Building the Kantorovich potential of four electrons on 11 sites of a Lieb lattice

A finite lattice model has four electrons, at most one per site. The sites are A (0,0), B (1,0), C (2,0), D (2,1), E (1,2), F (2,2), G (3,2), H (2,3), J (1,4), K (2,4), L (3,4):

  A B C
      D
    E F G
      H
    J K L

The Coulomb pair energy 60/r is rounded to w = 60, 42, 30, 27, 21, 20, 19, 17, 15, 15, 13, 12 at squared distances r² = 1, 2, 4, 5, 8, 9, 10, 13, 16, 17, 20, 25. The mean occupations are ρ = A 0.6, B 0.2, C 0.6, D 0.2, E 0.4, F 0.2, G 0.6, H 0.4, J 0.2, K 0.2, L 0.4. A plan is a mixture of configurations (lists of occupied sites) with these means, and V is the least mean repulsion of any plan. No quantum state with these occupations has less.

The pair energies are
   B  C  D  E  F  G  H  J  K  L
A 60 30 27 27 21 17 17 15 13 12
B    60 42 30 27 21 19 15 15 13
C       60 27 30 27 20 15 15 15
D          42 60 42 30 19 20 19
E             60 30 42 30 27 21
F                60 60 27 30 27
G                   42 21 27 30
H                      42 60 42
J                         60 30
K                            60

Given any potential u on the sites, call a configuration's repulsion minus its sum of u its net energy. If c is the lowest of the 330 net energies, averaging gives V ≥ c + Σ u_i ρ_i. Start from the Fermi–Amaldi potential, 3/4 of Σ_{j≠i} w_ij ρ_j, rounded: u = A 58, B 97, C 71, D 107, E 85, F 116, G 76, H 92, J 72, K 88, L 67. The lowest is BDFK, with c = 194 − 97 − 107 − 116 − 88 = −214, so V ≥ −214 + 316.6 = 102.6.

If every lowest configuration has at most k electrons in a set S, but ρ(S) > k, raising u on S by δ gains δ(ρ(S) − k), until a fuller configuration ties. Each step scans many sets for an S with a large gain. It lists the configurations that are lowest, then one that ties with them soonest and its present net energy.
1. S = ACEGH has ρ = 2.6 but gets none from BDFK. BEGK has 2 there, at 150 − 97 − 85 − 76 − 88 = −196, so δ = 18/2 = 9. Now u = (67, 97, 80, 107, 94, 116, 85, 101, 72, 88, 67), c = −214, V ≥ 126.
2. S = ACEGHL has ρ = 3 but gets at most 2 from BDFK, BEGK. BEGL has 3 there, at 145 − 97 − 94 − 85 − 67 = −198, so δ = 16. Now u = (83, 97, 96, 107, 110, 116, 101, 117, 72, 88, 83), c = −246, V ≥ 142.
3. S = J has ρ = 0.2 but gets none from BEGK, BEGL. BEGJ has 1 there, at 147 − 97 − 110 − 101 − 72 = −233, so δ = 13. Now u = (83, 97, 96, 107, 110, 116, 101, 117, 85, 88, 83), c = −246, V ≥ 144.6.
4. S = CD has ρ = 0.8 but gets none from BEGJ, BEGK, BEGL. ACFK has 1 there, at 139 − 83 − 96 − 116 − 88 = −244, so δ = 2. Now u = (83, 97, 98, 109, 110, 116, 101, 117, 85, 88, 83), c = −246, V ≥ 146.2.
5. S = CDJL has ρ = 1.4 but gets at most 1 from ACFK, ACGH, BEGJ, BEGK, BEGL. ACFL has 2 there, at 135 − 83 − 98 − 116 − 83 = −245, so δ = 1. Now u = (83, 97, 99, 110, 110, 116, 101, 117, 86, 88, 84), c = −247, V ≥ 146.6.
6. S = CDE has ρ = 1.2 but gets 1 from ACFK, ACFL, ACGH, ACHL, ADHL, BEGJ, BEGL. ACEH has 2 there, at 163 − 83 − 99 − 110 − 117 = −246, so δ = 1. Now u = (83, 97, 100, 111, 111, 116, 101, 117, 86, 88, 84), c = −248, V ≥ 146.8.

The lowest configurations can now be mixed into ρ, and such a plan attains the bound:
probability | configuration | repulsion | sum of u
0.2 | ACFK | 30 + 21 + 13 + 30 + 15 + 30 = 139 | 387
0.2 | ACGH | 30 + 17 + 17 + 27 + 20 + 42 = 153 | 401
0.2 | ADHL | 27 + 17 + 12 + 30 + 19 + 42 = 147 | 395
0.2 | BEGL | 30 + 21 + 13 + 30 + 21 + 30 = 145 | 393
0.2 | CEGJ | 27 + 27 + 15 + 30 + 30 + 21 = 150 | 398
Hence V = 0.2·139 + 0.2·153 + 0.2·147 + 0.2·145 + 0.2·150 = 146.8, which is 64.4 below the mean field, Σ_{i<j} w_ij ρ_i ρ_j = 211.2. Relative to that 64.4, the gap was 69% initially, 32% after step 1, 3.4% after step 3 and 0.31% after step 5.

Since c doesn't depend on ρ, the same u is a tangent bound for every other density:
charge moved | tangent bound | exact | an optimal plan
0.2 from F to J | 146.8 − 0.2·30 = 140.8 | 141.6 | 0.2 ACGJ + 0.2 ACHL + 0.2 ADHL + 0.2 BEGK + 0.2 CEGJ
0.2 from H to F | 146.8 − 0.2·1 = 146.6 | 148.8 | 0.2 ACFK + 0.2 ACFL + 0.2 ADGH + 0.2 BEGL + 0.2 CEGJ
0.2 from K to D | 146.8 + 0.2·23 = 151.4 | 156 | 0.2 ACFL + 0.2 ACGH + 0.2 ADGH + 0.2 BDEL + 0.2 CEGJ
0.4 from G to A | 146.8 − 0.4·18 = 139.6 | 145.8 | 0.4 ACEL + 0.2 ABGH + 0.2 ACFK + 0.2 ADHJ